Comparing nine minima of two electrons on four charges 1/2

Two electrons move in the continuum around fixed charges 1/2, 1/2, 1/2 and 1/2. In atomic units Ĥ has their kinetic energy and all Coulomb energies, including C/R among the centres. E(R) is the lowest level of the symmetry named:
(a) X(1), X(2), X(3) and X(4) lie on a line in that order, with spacing R: ¹Σg⁺ (totally symmetric) of D∞h
(b) X(1), X(2), X(3) and X(4) go round a rectangle, whose side X(1)–X(2) is R and whose side X(2)–X(3) is 5R/4: ¹Ag of D2h
(c) X(1), X(2), X(3) and X(4) go round a rectangle, whose side X(1)–X(2) is R and whose side X(2)–X(3) is 3R/2: ¹Ag of D2h
(d) X(1), X(2), X(3) and X(4) go round a rectangle, whose side X(1)–X(2) is R and whose side X(2)–X(3) is 2R: ¹Ag of D2h
(e) X(1), X(2), X(3) and X(4) lie on a line in that order, with spacings R, 2R/3 and R: ¹Σg⁺ (totally symmetric) of D∞h
(f) X(1), X(2), X(3) and X(4) lie on a line in that order, with spacings R, 3R/2 and R: ¹Σg⁺ (totally symmetric) of D∞h
(g) X(1), X(2), X(3) and X(4) lie on a line in that order, with spacings R, 2R and R: ¹Σg⁺ (totally symmetric) of D∞h
(h) X(2), X(3) and X(4) form an equilateral triangle, at a distance R from X(1) at its centre: ¹A₁′ of D3h
(i) X(1), X(2), X(3) and X(4) go round a square of side R: ¹A₁g of D4h
How do their minima over R compare?

Bounds are rounded outwards (lower ones down, upper ones up). Differences between minima and their percentages come from the printed bounds.

At sizes chosen from an uncertified scan of each curve, correlated Gaussians give upper bounds. Lower bounds come from Bazley's projection of the repulsion, or from Temple's inequality weighted by the inverse kinetic energy, with Bazley's bound on the next level of the same symmetry. Near each minimum:

curve | C | enclosures of E at sizes R
(a) | 3·(1/4)/1 + 2·(1/4)/2 + (1/4)/3 ≈ 1.083 | [−0.52534414, −0.52534297] at 1.6455, [−0.52534667, −0.52534538] at 1.65, [−0.52534414, −0.52534296] at 1.657
(b) | 2·(1/4)/1 + 2·(1/4)/1.25 + 2·(1/4)/1.601 ≈ 1.212 | [−0.579567930, −0.579567465] at 1.5985, [−0.579569025, −0.579568529] at 1.6, [−0.579568061, −0.579567379] at 1.6065
(c) | 2·(1/4)/1 + 2·(1/4)/1.5 + 2·(1/4)/1.803 ≈ 1.111 | [−0.564966810, −0.564965974] at 1.498, [−0.564967400, −0.564966875] at 1.5, [−0.564966414, −0.564965820] at 1.504
(d) | 2·(1/4)/1 + 2·(1/4)/2 + 2·(1/4)/2.236 ≈ 0.974 | [−0.528188642, −0.528188116] at 1.419, [−0.528190660, −0.528189930] at 1.43, [−0.528188313, −0.528187665] at 1.432
(e) | (1/4)/0.6667 + 2·(1/4)/1 + 2·(1/4)/1.6667 + (1/4)/2.6667 ≈ 1.269 | [−0.52284320, −0.52284177] at 1.917, [−0.52284626, −0.52284476] at 1.93, [−0.52284344, −0.52284164] at 1.934
(f) | 2·(1/4)/1 + (1/4)/1.5 + 2·(1/4)/2.5 + (1/4)/3.5 ≈ 0.938 | [−0.50286268, −0.50286143] at 1.571, [−0.50286493, −0.50286365] at 1.58, [−0.50286301, −0.50286150] at 1.584
(g) | 2·(1/4)/1 + (1/4)/2 + 2·(1/4)/3 + (1/4)/4 ≈ 0.854 | [−0.48401667, −0.48401539] at 1.778, [−0.48401894, −0.48401757] at 1.8, [−0.48401574, −0.48401375] at 1.805
(h) | 3·(1/4)/1 + 3·(1/4)/1.732 ≈ 1.183 | [−0.56978615, −0.56978301] at 1.596, [−0.56979195, −0.56978894] at 1.6, [−0.56978570, −0.56978267] at 1.614
(i) | 4·(1/4)/1 + 2·(1/4)/1.414 ≈ 1.354 | [−0.586078735, −0.586077730] at 1.7675, [−0.58608103, −0.58607990] at 1.77, [−0.586079143, −0.586078142] at 1.779

Scaling lengths by R turns R²Ĥ into a kinetic energy plus R times a fixed potential, so R²E is concave and lies above its chords. The chords through those sizes bound the minimum, and chords through further ones, which are not listed, show that E is higher in the rest of the range given. Where that range is open at one end or both, bounds without the electrons' repulsion cover what remains.

curve | sizes solved | range | R at the minimum | minimum | above (i)
(a) | 14 | all R | 1.6455 to 1.657 | [−0.5253480, −0.52534538] | [0.06073190, 0.06073862] (±0.0055%)
(b) | 13 | all R | 1.5985 to 1.6065 | [−0.57957095, −0.579568529] | [0.00650895, 0.006515471] (±0.050%)
(c) | 14 | all R | 1.498 to 1.504 | [−0.56496797, −0.564966875] | [0.02111193, 0.021117125] (±0.012%)
(d) | 14 | all R | 1.419 to 1.432 | [−0.52819757, −0.528189930] | [0.05788233, 0.057894070] (±0.010%)
(e) | 13 | all R | 1.917 to 1.934 | [−0.5228509, −0.52284476] | [0.06322900, 0.06323924] (±0.0081%)
(f) | 15 | all R | 1.571 to 1.584 | [−0.5028680, −0.50286365] | [0.08321190, 0.08322035] (±0.0051%)
(g) | 16 | all R | 1.778 to 1.805 | [−0.4840362, −0.48401757] | [0.10204370, 0.10206643] (±0.011%)
(h) | 12 | all R | 1.596 to 1.614 | [−0.5697999, −0.56978894] | [0.01628000, 0.01629506] (±0.046%)
(i) | 13 | all R | 1.7675 to 1.779 | [−0.5860840, −0.58607990] | —

The minima are ordered (i) < (b) < (h) < (c) < (d) < (a) < (e) < (f) < (g). At R = 1.77, (i) is at least 0.00650895 below each of the others anywhere in its range. Nothing is proved about other shapes.